Intermediate Hamiltonians for the soft-core Coulomb potential in two dimensions

In the continuum in two dimensions, H = −½∇² + V(r) in atomic units, with V(r) = −1/√(r² + 900). Bound the lowest level E with |m| = 1 and with |m| = 2, by splitting off a solvable Coulomb Hamiltonian H₀ and projecting the rest on N functions. Errors, in brackets, are relative to the binding energy.

Bounds are rounded outwards (lower ones down, upper ones up), and the Sturmians' κ and Z in the safe direction. Errors come from the printed numbers.

Write H = H₀ + W with W > 0. By Cauchy–Schwarz, W ≥ Σ|i⟩(B⁻¹)ᵢⱼ⟨j| for any N functions, where Bᵢⱼ = ⟨i|1/W|j⟩. Bazley takes H₀'s lowest eigenstates, so the levels are bounded below by those of an N×N matrix, but capped at the first level of H₀ that is left out. Ritz's upper bound uses ⟨i|W|j⟩ in place of B⁻¹. Integrals and eigenvalues are enclosed in interval arithmetic, and errors are measured from the middle of a validated node count's interval. The tables give that matrix's lowest eigenvalue, the cap, and the resulting bounds.

For |m| = 1, −0.023315830 < E < −0.023315829, and the next level is between −0.01676289 and −0.01676288. The base potential −1.05/r leaves W = 1.05/r − 1/√(900 + r²). H₀'s levels begin −0.245, −0.0882 and −0.045, and its first two reduced radial functions are r^(3/2) e^(−7r/10) and (1 − 7r/25)r^(3/2) e^(−21r/50). In the first, ⟨1/W⟩ ≈ 3.07440, whose inverse 0.325267 replaces ⟨W⟩ ≈ 0.456852. For N = 2, with normalized functions, B ≈ [[3.074396, −1.367161], [−1.367161, 11.75534]] and B⁻¹ ≈ [[0.343007, 0.0398921], [0.0398921, 0.0897072]].
N | matrix's lowest | cap | lower | Ritz | lower, next level
1 | 0.0803 | −0.0882 | −0.0882 (278%) | 0.212 (1010%) | −0.0882 (426%)
2 | −0.01285 | −0.045 | −0.0450 (93%) | −0.0050 (79%) | −0.0450 (168%)
3 | −0.022915 | −49/1800 | −0.0273 (17%) | −0.0217 (6.9%) | −0.0273 (63%)
4 | −0.02332099 | −441/24200 | −0.0233210 (0.022%) | −0.0233113 (0.019%) | −0.0183 (9.2%)
6 | −0.02331988 | −0.0098 | −0.0233199 (0.017%) | −0.0233120 (0.016%) | −0.0167696 (0.040%)
The cap sets the lower bound on E at N = 1, 2 and 3.

The deeper base −1.6/r, tuned for N = 6, has the levels −128/225, −0.2048 and −128/1225. In its lowest state, ⟨1/W⟩ ≈ 1.232356, whose inverse 0.811454 replaces ⟨W⟩ ≈ 1.10453. For N = 2, with normalized functions, B ≈ [[1.232356, −0.4900213], [−0.4900213, 4.057422]] and B⁻¹ ≈ [[0.852387, 0.102944], [0.102944, 0.258895]].
N | matrix's lowest | cap | lower | Ritz | lower, next level
1 | 0.2426 | −0.2048 | −0.205 (779%) | 0.536 (2400%) | −0.205 (1120%)
2 | 0.01467 | −128/1225 | −0.1045 (348%) | 0.0299 (228%) | −0.1045 (523%)
3 | −0.01642 | −128/2025 | −0.0633 (171%) | −0.0133 (43%) | −0.0633 (278%)
4 | −0.022561 | −128/3025 | −0.0424 (82%) | −0.0219 (6.1%) | −0.0424 (153%)
6 | −0.02331738 | −128/5625 | −0.0233174 (0.0067%) | −0.0233143 (0.0066%) | −0.0228 (36%)
The cap sets the lower bound on E at N = 1, 2, 3 and 4.

Bound Coulomb states are not complete, but the Sturmians Sₙ, which are r^(3/2) e^(−κr) times Laguerre polynomials orthonormal in the weight 1/r, are. With a base −Z/r, they make H₀ + ½κ² diagonal, with entries κ(n + 1.5) − Z for n = 0, 1, …. Projecting W on Sₙ/r then proves E ≥ −½κ² if that diagonal plus B⁻¹ is positive, and no omitted entry is negative. Any Z ≥ 1 keeps W positive, and Z is taken about as large as the omitted entries allow. The Ritz column uses its own κ, at which −½κ² is its result. For N = 1, κ = 0.42 and Z = 1.05 give the entries −0.42 and 0, and B⁻¹ ≈ 0.927676 lifts the first to 0.51. For N = 2, κ = 0.3 and Z = 1.05 give the entries −0.6, −0.3 and 0. Then B ≈ [[1.138894, −0.1296795], [−0.1296795, 1.315411]], and the sum [[0.288013, 0.0875446], [0.0875446, 0.468849]] has determinant 0.13.
N | κ | Z | lower | Sturmian Ritz | time
1 | 0.42 | 1.05 | −0.0882 (278%) | −0.0153 (34%) | 0.1 s
2 | 0.3 | 1.05 | −0.0450 (93%) | −0.0214 (8.2%) | 0.3 s
3 | 0.234 | 1.05 | −0.0274 (18%) | −0.02304 (1.2%) | 0.5 s
4 | 0.21594417 | 1.18 | −0.02331595 (0.00052%) | −0.0233089 (0.030%) | 0.7 s
From below, four Sturmians beat the best result with six bound states.

For |m| = 2, −0.0193077814 < E < −0.0193077813, and the next level is between −0.0141026 and −0.0141025. With the base −1.05/r, H₀'s levels begin −0.0882, −0.045 and −49/1800, and its first two reduced radial functions are r^(5/2) e^(−21r/50) and (1 − 3r/25)r^(5/2) e^(−3r/10). In the first, ⟨1/W⟩ ≈ 9.21733, whose inverse 0.108491 replaces ⟨W⟩ ≈ 0.144086. For N = 2, with normalized functions, B ≈ [[9.21733, −4.60088], [−4.60088, 29.9290]] and B⁻¹ ≈ [[0.117508, 0.0180641], [0.0180641, 0.0361893]].
N | matrix's lowest | cap | lower | Ritz | lower, next level
1 | 0.02029 | −0.045 | −0.0450 (133%) | 0.0559 (390%) | −0.0450 (219%)
2 | −0.01601 | −49/1800 | −0.0273 (41%) | −0.0117 (39%) | −0.0273 (94%)
3 | −0.0193536 | −441/24200 | −0.019354 (0.24%) | −0.01902 (1.5%) | −0.0183 (30%)
4 | −0.01931617 | −441/33800 | −0.0193162 (0.044%) | −0.0192997 (0.042%) | −0.01421 (0.76%)
6 | −0.01931001 | −441/57800 | −0.0193101 (0.012%) | −0.0193067 (0.0056%) | −0.014115 (0.088%)
The cap sets the lower bound on E at N = 1 and 2.

The deeper base −1.6/r, tuned for N = 6, has the levels −0.2048, −128/1225 and −128/2025. In its lowest state, ⟨1/W⟩ ≈ 3.30356, whose inverse 0.302704 replaces ⟨W⟩ ≈ 0.376725. For N = 2, with normalized functions, B ≈ [[3.30356, −1.30360], [−1.30360, 8.37303]] and B⁻¹ ≈ [[0.322518, 0.0502129], [0.0502129, 0.127249]].
N | matrix's lowest | cap | lower | Ritz | lower, next level
1 | 0.0979 | −128/1225 | −0.1045 (441%) | 0.172 (991%) | −0.1045 (641%)
2 | 0.00113 | −128/2025 | −0.0633 (228%) | 0.0099 (151%) | −0.0633 (349%)
3 | −0.01590 | −128/3025 | −0.0424 (120%) | −0.0140 (27%) | −0.0424 (201%)
4 | −0.019069 | −128/4225 | −0.0303 (57%) | −0.01881 (2.6%) | −0.0303 (115%)
6 | −0.0193077977 | −128/7225 | −0.019307798 (0.000086%) | −0.019307757 (0.00013%) | −0.0178 (26%)
The cap sets the lower bound on E at N = 1, 2, 3 and 4.

With Sturmians, the entries are κ(n + 2.5) − Z. For N = 1, κ = 0.3 and Z = 1.05 give the entries −0.3 and 0, and B⁻¹ ≈ 0.772005 lifts the first to 0.47. For N = 2, κ = 0.234 and Z = 1.05 give the entries −0.465, −0.231 and 0.003. Then B ≈ [[1.428225, −0.2868706], [−0.2868706, 1.752484]], and the sum [[0.258973, 0.118510], [0.118510, 0.359018]] has determinant 0.079.
N | κ | Z | lower | Sturmian Ritz | time
1 | 0.3 | 1.05 | −0.0450 (133%) | −0.0142 (26%) | 0.1 s
2 | 0.234 | 1.05 | −0.0274 (42%) | −0.0182 (5.7%) | 0.3 s
3 | 0.1965096 | 1.08 | −0.01930802 (0.0012%) | −0.019227 (0.42%) | 0.6 s
4 | 0.196508519 | 1.27 | −0.019307800 (0.000097%) | −0.01930764 (0.00073%) | 0.8 s
From below, these Sturmians don't beat the best result with six bound states.